Bottom of the lowest band, from local energies, in a rectangular lattice with plane group pg

A particle in the infinite continuum has H = −∇² + V, where

V = C₁ + 0.8 C₂ + 0.6 C₃
C₁ = sin x sin y
C₂ = sin x cos y
C₃ = sin 2x sin y

The coordinates are the phases bᵢ·r of the cell's reciprocal basis, so ∇² = ∂x² + 2∂y², with energies in units of ħ²b₁²/2m. Reciprocal vectors G = (h, j) have integer entries, and |G|² = h² + 2j². Bound the least energy E₀, which is measured from V's mean.

Bounds and percentage ranges are rounded outwards (lower limits down, upper ones up). Percentages come from the printed numbers.

Term by term V ≥ −(1×1 + 0.8×1 + 0.6×1) = −2.4, and subdividing the cell proves V ≥ v = −1.56. To improve on E₀ ≥ −1.56, write H = (∇ + ∇S)†·(∇ + ∇S) + ε, with S real and periodic. Here ε = V + ∇²S − |∇S|² is the local energy of exp(−S). The first term is nonnegative and annihilates exp(−S), so min ε ≤ E₀ ≤ max ε (Barta).

Build S from C₁, C₂ and C₃. Each symmetrized wave C below has −∇²C = tC, so its coefficient in ∇Cᵢ·∇Cⱼ is that in CᵢCⱼ times (tᵢ + tⱼ − t)/2.

wave | t | size at most
C₁ | 3 | 1
C₂ | 3 | 1
C₃ | 6 | 1
C₄ = cos x | 1 | 1
C₅ = cos 2x | 4 | 1
C₆ = cos 2y | 8 | 1
C₇ = sin 2y | 8 | 1
C₈ = cos 3x | 9 | 1
C₉ = cos x cos 2y | 9 | 1
C₁₀ = cos x sin 2y | 9 | 1
C₁₁ = cos 2x cos 2y | 12 | 1
C₁₂ = cos 2x sin 2y | 12 | 1
C₁₃ = cos 4x | 16 | 1
C₁₄ = cos 3x cos 2y | 17 | 1
C₁₅ = cos 3x sin 2y | 17 | 1
C₁₆ = cos 4x cos 2y | 24 | 1

C₁² = 1/4 − (1/4) C₅ − (1/4) C₆ + (1/4) C₁₁, so |∇C₁|² = 3/4 − (1/4) C₅ + (1/4) C₆ − (3/4) C₁₁
C₁C₂ = (1/4) C₇ − (1/4) C₁₂, so ∇C₁·∇C₂ = −(1/4) C₇ + (3/4) C₁₂
C₁C₃ = (1/4) C₄ − (1/4) C₈ − (1/4) C₉ + (1/4) C₁₄, so ∇C₁·∇C₃ = C₄ − C₁₄
C₂² = 1/4 − (1/4) C₅ + (1/4) C₆ − (1/4) C₁₁, so |∇C₂|² = 3/4 − (1/4) C₅ − (1/4) C₆ + (3/4) C₁₁
C₂C₃ = (1/4) C₁₀ − (1/4) C₁₅, so ∇C₂·∇C₃ = C₁₅
C₃² = 1/4 − (1/4) C₆ − (1/4) C₁₃ + (1/4) C₁₆, so |∇C₃|² = 3/2 − (1/2) C₆ + (1/2) C₁₃ − (3/2) C₁₆

For S = s₁C₁ + s₂C₂ + s₃C₃, ε has mean −0.75 s₁² − 0.75 s₂² − 1.5 s₃², and its terms include C₁ times 1 − 3 s₁, C₂ times 0.8 − 3 s₂ and C₃ times 0.6 − 6 s₃.

The coefficients 1/3, 4/15 and 0.1 would make ∇²S cancel V. Tuned for a term-by-term estimate, S = 0.33 C₁ + 0.27 C₂ + 0.1 C₃ gives
ε = −0.15135 + 0.01 C₁ − 0.01 C₂ − 0.066 C₄ + 0.04545 C₅ − 0.004 C₆ + 0.04455 C₇ + 0.027 C₁₁ − 0.13365 C₁₂ − 0.005 C₁₃ + 0.066 C₁₄ − 0.054 C₁₅ + 0.015 C₁₆.
The waves add up to at most 0.4807 in size, so E₀ ≥ −0.633.

Tuned for the true minimum, S = 0.27 C₁ + 0.22 C₂ + 0.094 C₃ gives
ε = −0.104229 + 0.19 C₁ + 0.14 C₂ + 0.036 C₃ − 0.05076 C₄ + 0.030325 C₅ − 0.001707 C₆ + 0.0297 C₇ + 0.018375 C₁₁ − 0.0891 C₁₂ − 0.004418 C₁₃ + 0.05076 C₁₄ − 0.04136 C₁₅ + 0.013254 C₁₆.
At (π/2, 3π/2), ε ≈ −0.322, and subdivision proves −0.349 ≤ ε ≤ 0.25 everywhere.

Since min ε is concave in S, it can be maximized numerically, and then proved by subdivision. The listed waves join S in order of their terms' sizes in the last ε above. The shortfall is measured from the upper end of −0.15151 ≤ E₀ ≤ −0.15150, which Ritz's method and a Schur complement give in 422 fully symmetric functions (the ground state is positive, so it has that symmetry).

waves in S | rounded coefficients of C₁, C₂, C₃ | E₀ ≥ | relative shortfall | time
C₁, C₂ and C₃ | 0.28, 0.22, 0.094 | −0.345 | 128% | 37 ms
+ C₄, C₁₂ | 0.32, 0.24, 0.086 | −0.268 | 77% | 33 ms
+ C₅, C₁₄, C₁₅ | 0.31, 0.25, 0.097 | −0.208 | 37% | 76 ms
+ C₆, C₇, C₈, C₉, C₁₀, C₁₁, C₁₃, C₁₆ | 0.33, 0.26, 0.095 | −0.174 | 15% | 91 ms
+ 16 more from the previous row's ε | 0.33, 0.26, 0.096 | −0.1580 | 4.3% | 0.2 s

Add one wave to C₁, C₂ and C₃ and optimize again, for six of the 13 others. C₄ with a rounded coefficient of −0.075 gives E₀ ≥ −0.334 (removing 5.7% of the shortfall), C₅ with 0.0067 gives −0.326 (9.8%), C₇ with 0.0035 gives −0.323 (11%), C₁₂ with −0.014 gives −0.286 (30%), C₁₄ with 0.0051 gives −0.333 (6.2%) and C₁₅ with −0.0042 gives −0.318 (14%).

Second-order perturbation theory gives −1²×(1/4)/3 − 0.8²×(1/4)/3 − 0.6²×(1/4)/6 ≈ −0.151667, which is provably too low, by 0.10% to 0.12% of |E₀|.